Closed-walk bounds for the Γ-matrix Kitaev model on a bond-depleted pyrochlore lattice, K = (1, 1, 1, 1)

Spins 3/2, each with five anticommuting Hermitian matrices Γ that square to 1, sit on an infinite pyrochlore lattice with 1/3 of its bonds removed. Its 3D cell has eight sites (A1 to A4, B1 to B4), and A4(0,0,1) is A4 shifted by (0,0,1) cells. Each cell's 16 bonds form four symmetry classes:
class 1, K₁ = 1: A1–A2, A1–A3, A2–A4(0,0,1), A3–A4 (making chains)
class 2, K₂ = 1: A1–B2, A2–B1, A3–B3, A4–B4(0,0,−1) (making dimers)
class 3, K₃ = 1: A1–B4(0,1,0), A2–B3(−1,0,1), A3–B1(1,0,0), A4–B2(0,−1,0) (making dimers)
class 4, K₄ = 1: A1–B1, A2–B4, A3–B2, A4–B3 (making dimers)
A site uses a different Γ for each of its bonds in H = Σ K ΓᵢΓⱼ. Bound the ground-state energy per site, e, without assuming a flux sector.

Bounds are rounded outwards (lower ones down, upper ones up). Gaps come from the printed bounds.

Kitaev's mapping turns H into free Majorana fermions with conserved bond signs uᵢⱼ = −uⱼᵢ = ±1. For the best signs, e = −⟨|ε|⟩/2, averaged over the eigenvalues ε of Mᵢⱼ = iKuᵢⱼ. Row sums show |ε| ≤ 5. The moments μₙ = ⟨εⁿ⟩ count closed walks, and odd loops cancel against their reverses. Let w₁, w₂, w₃, w₄, w₅ be the mean product of iu around these loops, from −1 (π flux) to 1:
w₁: A1–B1–A3(−1,0,0)–B3(−1,0,0)–A2(0,0,−1)–A4–A3–B2, four octagons a cell
w₂: A1–A2–B1–A3(−1,0,0)–B3(−1,0,0)–A2(0,0,−1)–A4–A3, four octagons a cell
w₃: A1–A3–A4–A2(0,0,−1)–B3(−1,0,0)–A4(−1,0,0)–A3(−1,0,0)–B1, four octagons a cell
w₄: A1–A3–B3–A4–A2(0,0,−1)–B3(−1,0,0)–A3(−1,0,0)–B1, four octagons a cell
w₅: A1–A2–A4(0,0,1)–B3(0,0,1)–A2(1,0,0)–B1(1,0,0)–A3–B2, four octagons a cell
With ΣK² = 5 at A1 and 3 at B1,
  μ₂ = 4
  μ₄ = 30
  μ₆ = 265
  μ₈ = 2526 + 8w₁ + 8w₂ + 8w₃ + 8w₄ + 8w₅
  μ₁₀ = 25184 + 250w₁ + 270w₂ + 270w₃ + 250w₄ + 250w₅ + 200v
where −1 ≤ v ≤ 1 averages the 80 further loops a cell that 10 steps can trace.

Cauchy–Schwarz gives e ≥ −√μ₂/2 ≥ −1.0000. An even polynomial that touches t = |ε| from above at 1 and 3 uses more:
  171 + 235t² − 23t⁴ + t⁶ − 384t = (t − 1)²(t − 3)²(19 + 8t + t²) ≥ 0.
Averaging gives 384⟨|ε|⟩ ≤ 686 for any flux. So e ≥ −343/384 > −0.8933.

For a trial sector, take u = 1 along each bond as listed, but −1 on A1–A3, A3–A4, A1(0,1,0)–A2(0,1,0), A2(0,1,0)–B4(0,1,0) and A4(0,1,0)–B3(0,1,0), repeated by (1,0,0), (0,2,0) and (0,0,1). Then w₁ = −1/2, w₂ = 0, w₃ = −1/2, w₄ = −1/2 and w₅ = −1/2, and this sector has μ₄ = 30 and μ₆ = 265. Hölder's inequality gives e ≤ −√(μ₂³/μ₄)/2 ≤ −0.7302, and polynomials under |ε| of degree 8, 12 and 32 give −0.8060, −0.8290 and −0.8527. An uncertified band sum is −0.8568.

Any even polynomial above |ε| on [0, 5] bounds e from below once every loop is given its worst flux. A linear program picks one of each degree, and Sturm's theorem checks it. An entry keeps the bound of an earlier polynomial, of the same or a lower degree, where that is higher. The last two columns describe the uncertified optimum, and like the gap they use the loop relations.
degree | loop types | e ≥ | with loop relations | relative gap to −0.8527 | touches at t | w₁, w₂, w₃, w₄
2 | 0 | −1.0000 | −1.0000 | 17% | 2.0 | –
4 | 0 | −0.9618 | −0.9618 | 13% | 1.8, 5.0 | –
6 | 0 | −0.8920 | −0.8920 | 4.6% | 1.1, 3.0 | –
8 | 5 | −0.8886 | −0.8886 | 4.2% | 1.1, 3.0, 5.0 | −1, −1, −1, −1
10 | 25 | −0.8787 | −0.8747 | 2.6% | 0.8, 2.3, 3.2 | −0.83, 0.48, −0.66, −0.48
12 | 76 | −0.8783 | −0.8730 | 2.4% | 0.8, 2.3, 3.2, 5.0 | −0.72, −0.04, −0.31, −0.51
14 | 523 | −0.8779 | −0.8696 | 2.0% | 0.7, 2.0, 2.9, 3.4 | −0.33, −0.33, −0.33, −0.33
The 6358 loop relations at degree 14 are among the linear inequalities that follow when two loops' signs fix that of a third.

The best lower bound is the table's entry for degree 14 with loop relations, from a separate polynomial that isn't printed. So −0.8696 ≤ e ≤ −0.8527. The 0.0169 between the bounds is too wide for this energy argument to fix the sign of w₁, w₂ or w₃. Only w₁, w₂ and w₃ were tested in this way.